Delsarte–Yudin bounds for 64 particles on the sphere S⁴ with the image-screened repulsion 1/r − 1/√(r² + 1)

N = 64 classical particles lie on the unit sphere in ℝ⁵, and r is the chord between two. The energy E sums 1/r − 1/√(r² + 1) over all 2016 pairs, and E₀ is its minimum.

Bounds are rounded outwards (lower ones down, upper ones up). Gaps come from the printed bounds, and shares of the gap are rounded so that they add up.

Write 1/r − 1/√(r² + 1) as f(t), with t = x·y = 1 − r²/2. The zonal polynomials of S⁴ are P₁ = t, P₂ = (5t² − 1)/4, P₃ = (7t³ − 3t)/4, P₄ = (21t⁴ − 14t² + 1)/8, P₅ = (33t⁵ − 30t³ + 5t)/8, P₆ = (429t⁶ − 495t⁴ + 135t² − 5)/64, … By the addition theorem, each structure factor S_k = 1 + (1/32) Σ_pairs P_k(t) is a sum of squares. For h = Σ c_k P_k,
E = 2048 c₀ − 32 h(1) + Σ_pairs (f − h) + 32 Σ_(k≥1) c_k S_k,
so E₀ ≥ 2048 c₀ − 32 h(1) if h ≤ f and c₁, c₂, … ≥ 0.

Where should h touch f? The uniform moments are ⟨t^j⟩ = 0, 1/5, 0, 3/35, 0, 1/21, 0, … If S₁ to S_m vanished, a particle's 63 partners would have Σ t^j = 64⟨t^j⟩ − 1 = −1, 59/5, −1, 157/35, −1, 43/21, −1, … up to j = m. Rule m, the Gauss or Radau quadrature for these sums, puts w partners at each root t of a polynomial. As f's derivatives are nonnegative, its Hermite interpolant there is an h ≤ f. Each has c_k ≥ 0, and proves E₀ ≥ 32 Σ w f. The last column is the rule's own 1 + Σ w P_(m+1)(t), which no real configuration can make negative. All entries are calculated from the unrounded t and w.
m | polynomial | t (w) | f(t) | lower bound | S_(m+1)
1 | 63t + 1 | −0.016 (63) | 0.1272 | 256.5 | −15
2 | (t + 1)(155t − 27) | −1 (10.2), 0.174 (52.8) | 0.05279, 0.1640 | 294.3 | −16
3 | 145t² + 10t − 27 | −0.467 (30.15), 0.398 (32.85) | 0.07960, 0.2380 | 326.9 | −5.8
4 | (t + 1)(189t² − 34t − 27) | −1 (2.87), −0.299 (34.61), 0.478 (25.51) | 0.05279, 0.09326, 0.2795 | 336.36 | −5.4
5 | 154t³ + 35t² − 56t − 5 | −0.688 (12.52), −0.086 (31.58), 0.547 (18.9) | 0.06624, 0.1170, 0.3260 | 341.95 | −1.5
6 | (t + 1)(357t³ + 21t² − 119t − 3) | −1 (0.81), −0.595 (15.48), −0.025 (29.31), 0.561 (17.39) | 0.05279, 0.07135, 0.1258, 0.3379 | 342.792 | 0.92
At m = 7, 147t⁴ + 210t³ − 28t² − 70t − 3 has a root outside (−1, 1). Rule 6 has S₈ = 5.5, S₉ = −0.60, S₁₀ = −0.61, S₁₁ = 0.52, S₁₂ = 2.1.

For an explicit h of degree 5, round the nodes to −0.7, −0.7, −0.1, −0.1, 0.55, 0.55 (doubled where h is tangent). Calculated unrounded and shown to 5 decimals, f's divided differences are
order 0: 0.06559, 0.06559, 0.11518, 0.11518, 0.32862, 0.32862
order 1: 0.05116, 0.08265, 0.13176, 0.32836, 0.78938
order 2: 0.05248, 0.08186, 0.30246, 0.70927
order 3: 0.04897, 0.17648, 0.62586
order 4: 0.10201, 0.35951
order 5: 0.206
h = 0.06559 + 0.05116(t + 0.7) + 0.05248(t + 0.7)² + 0.04897(t + 0.7)²(t + 0.1) + 0.10201(t + 0.7)²(t + 0.1)² + 0.206(t + 0.7)²(t + 0.1)²(t − 0.55)
= 0.12947 + 0.15522t + 0.14019t² + 0.19158t³ + 0.31831t⁴ + 0.206t⁵
= 0.18479 + 0.28638 P₁ + 0.28192 P₂ + 0.21649 P₃ + 0.12126 P₄ + 0.04994 P₅.
Here f − h = (t + 0.7)²(t + 0.1)²(t − 0.55)² f⁽⁶⁾(ξ)/720 ≥ 0, h(1) = 1.1408 and E₀ ≥ 341.9.

Rule 6 violates S₉ ≥ 0. Linear programs go further, with h ≤ f proved in interval arithmetic.
degree | k > 6 held at S_k ≈ 0 | nearest shells t (w) with w ≥ 0.01, uncertified | lower bound | next S_k ≤ −0.002 (k ≤ 22) | seconds
9 | 9 | −0.586 (15.51), −0.022 (29.1), 0.562 (17.33) | 342.814 | S₁₀ = −1.2 | 0.07
10 | 9, 10 | −0.389 (7.72), 0.0003 (26.83), 0.564 (17.07) | 342.891 | S₁₁ = −0.40 | 0.07
11 | 9, 10, 11 | −0.299 (7.84), 0.013 (25.07), 0.565 (16.97) | 342.914 | – | 0.08

The best of 1000 numerical descents has, numerically, 16 kinds of site, with t from −0.999 to 0.658. Its verified energy gives 342.914 ≤ E₀ ≤ 343.558. Random positions average 403.20, so the correlation energy (the amount that the upper bound saves) is 59.64. Relative to the correlation energy, the gap is 146% at degree 1, 83% at 2, 28% at 3, 12% at 4, 2.7% at 5, 1.3% at 6, 1.2% at 9, 1.1% at 10 and 1.1% at 11.

Of the remaining gap of 0.644, Σ (f − h) supplies 54.3% (all shares are uncertified, and from unrounded values). Here the trial's pairs are assigned to the relaxed optimum's nearest shell in t:
r | partners, relaxed | partners, trial | share of gap
0.933 | 17.0 | 17.5 | 43.1%
1.405 | 25.1 | 24.13 | 8.3%
1.612 | 7.84 | 8.75 | 0.4%
1.807 | 12.4 | 11.81 | 1.9%
1.993 | 0.76 | 0.81 | 0.6%
The S_k supply 45.7%. Forbidding P_k at degree 11 adds the last column to the relative gap. A 0 means zero within the solvers' tolerance.
k | c_k | relaxed S_k | trial S_k | share of gap | loss
1 | 0.292 | 0 | 0 | 0% | 324%
2 | 0.296 | 0 | 0.00012 | 0.2% | 127%
3 | 0.234 | 0 | 0.00060 | 0.7% | 66%
4 | 0.147 | 0 | 0.0076 | 5.5% | 25%
5 | 0.0691 | 0 | 0.019 | 6.4% | 9.2%
6 | 0.0195 | 0 | 0.098 | 9.5% | 0.99%
7 | 0 | 1.3 | 2.0 | 0% | 0
8 | 0 | 4.5 | 2.8 | 0% | 0
9 | 0.00384 | 0 | 0.61 | 11.8% | 0.075%
10 | 0.00460 | 0 | 0.25 | 5.7% | 0.17%
11 | 0.00205 | 0 | 0.58 | 5.9% | 0.038%

No slack term can exceed the gap, so a ground state has every r ≥ 0.39 (by interval bounds on the last f − h; the trial's least is 0.827) and S₁ ≤ 0.644/(32c₁) ≤ 0.069, or |Σx| ≤ 2.2.